Bounds on the charge gap of a C₁₂H₁₂ non-Kekulé diradical with one pentagon in the Hubbard model

The molecule is C₁₂H₁₂, with the SMILES [CH2]C(=C)C=C1C=CC([CH2])=C1C=C. Its 12 carbons, numbered in that order, have one π orbital each, and the 12 bonds are 1–2–3, 4–5–6–7–8–9, 10–11–12, 2–4, 5–10 and 8–10. The Hamiltonian is H = −t Σ hᵢⱼ + U Σ nᵢ↑nᵢ↓, where hᵢⱼ = Σσ (c†ᵢσ cⱼσ + h.c.) hops along a bond. Here t = 1 and U = 3, so energies are in units of t.

E(N) is the lowest energy of this finite lattice model with N π electrons and any spin. We bound Δ = E(13) + E(11) − 2E(12), the model's ionization energy less its electron affinity.

Bounds are rounded outwards (lower ones down, upper ones up). Differences and percentages come from the printed numbers.

The Hückel levels are −2.349, −1.786, −1.286, −1.111, −0.560, 0 (twice), 0.395, 1.038, 1.580, 1.900 and 2.179, so 12 free electrons leave an open shell, with two in the two orbitals at 0.

energy | N = 11 | N = 12 | N = 13 | second difference
free electrons | −14.184 | −14.184 | −14.184 | 0.000
least interaction energy | 0 | 0 | 3 | 3
best determinant found (upper bounds) | −7.604 | −6.656 | −4.824 | 0.884
Lanczos vector (upper bounds) | −8.849 | −7.813 | −5.949 | 0.828

The Lanczos vectors have spins 1/2, 1 and 1/2. To prove Δ > 0, lower bounds on E(11) and E(13) must add up to more than 2×(−7.813) = −15.626. For each N we minimize ⟨H⟩ over moments for which ⟨A†B⟩ is a positive semidefinite matrix and ⟨A†(Σnᵢ − N)⟩ = 0, averaging over the symmetry (1↔3), and verify the dual solution in interval arithmetic. For N = 11 and 13 every multiplet has a member with total Sᶻ = ½, so that is fixed too. Rung 0 draws A and B from 1, cᵢσ, nᵢ, nᵢ↑nᵢ↓, cᵢ↑cᵢ↓ and the spins Sᵢ, and each later rung adds a family, all together with adjoints, spin-rotated images and i ↔ j.

rung | added | most moments | seconds | E(11) ≥ | E(12) ≥ | E(13) ≥ | Δ ≥ | Δ ≤
0 | – | 758 | 1.6 | −14.170 | −14.156 | −11.185 | −9.729 | 13.514
1 | nᵢ↓cᵢ↑ on the 12 atoms | 1092 | 2.5 | −9.895 | −8.887 | −6.972 | −1.241 | 2.976
2 | Sᶻᵢcⱼ↑ + S⁻ᵢcⱼ↓ on the 12 bonds | 2353 | 21 | −9.339 | −8.287 | −6.427 | −0.140 | 1.776
3 | c†ⱼ↓cᵢ↑cᵢ↓ on the 12 bonds | 4284 | 102 | −9.300 | −8.274 | −6.388 | −0.062 | 1.750

No rung decides the sign of Δ, which the trial states put at 0.828. The last brackets on the three energies are 0.451, 0.461 and 0.439 wide, which makes that on Δ 1.812 wide, or 219% of the trial states' |Δ|.

Rung 2 gives these bounds when it is told less about the sector.

rung 2 with | E(11) ≥ | E(12) ≥ | E(13) ≥ | Δ ≥ | Δ ≤
no condition on Sᶻ | −9.374 | −8.287 | −6.454 | −0.202 | 1.776
only ⟨Σnᵢ⟩ = N | −9.374 | −8.287 | −6.454 | −0.202 | 1.776

These are some of the last rung's uncertified moments, with the symmetry-averaged trial states' in brackets.

moment | N = 11 | N = 12 | N = 13
⟨n₁⟩ | 0.940 (0.962) | 0.999 (0.998) | 1.047 (1.024)
⟨n₂⟩ | 0.915 (0.955) | 0.997 (0.998) | 1.071 (1.033)
⟨n₄⟩ | 0.877 (0.845) | 0.986 (0.987) | 1.085 (1.092)
⟨n₅⟩ | 0.906 (0.910) | 1.004 (1.003) | 1.113 (1.121)
⟨n₆⟩ | 0.941 (0.970) | 1.011 (1.011) | 1.095 (1.085)
⟨n₇⟩ | 0.942 (0.971) | 1.011 (1.015) | 1.096 (1.092)
⟨n₈⟩ | 0.914 (0.921) | 0.996 (0.994) | 1.098 (1.101)
Σ⟨nᵢ↑nᵢ↓⟩ | 1.031 (1.194) | 1.349 (1.472) | 2.030 (2.174)

For other values of U rung 2 gives:

U | E(11) | E(12) | E(13) | Δ ≥ | trial Δ | Δ ≤
1 | [−12.093, −11.974] | [−11.759, −11.608] | [−11.143, −11.008] | −0.020 | 0.234 | 0.536
2 | [−10.520, −10.215] | [−9.816, −9.491] | [−8.601, −8.288] | −0.139 | 0.479 | 1.129
4 | [−8.442, −7.802] | [−7.087, −6.523] | [−4.525, −3.915] | 0.079 | 1.329 | 2.457
8 | [−6.391, −5.497] | [−4.280, −3.734] | [1.564, 2.404] | 2.641 | 4.375 | 5.467
16 | [−4.906, −3.977] | [−2.273, −1.945] | [11.083, 11.959] | 10.067 | 11.872 | 12.528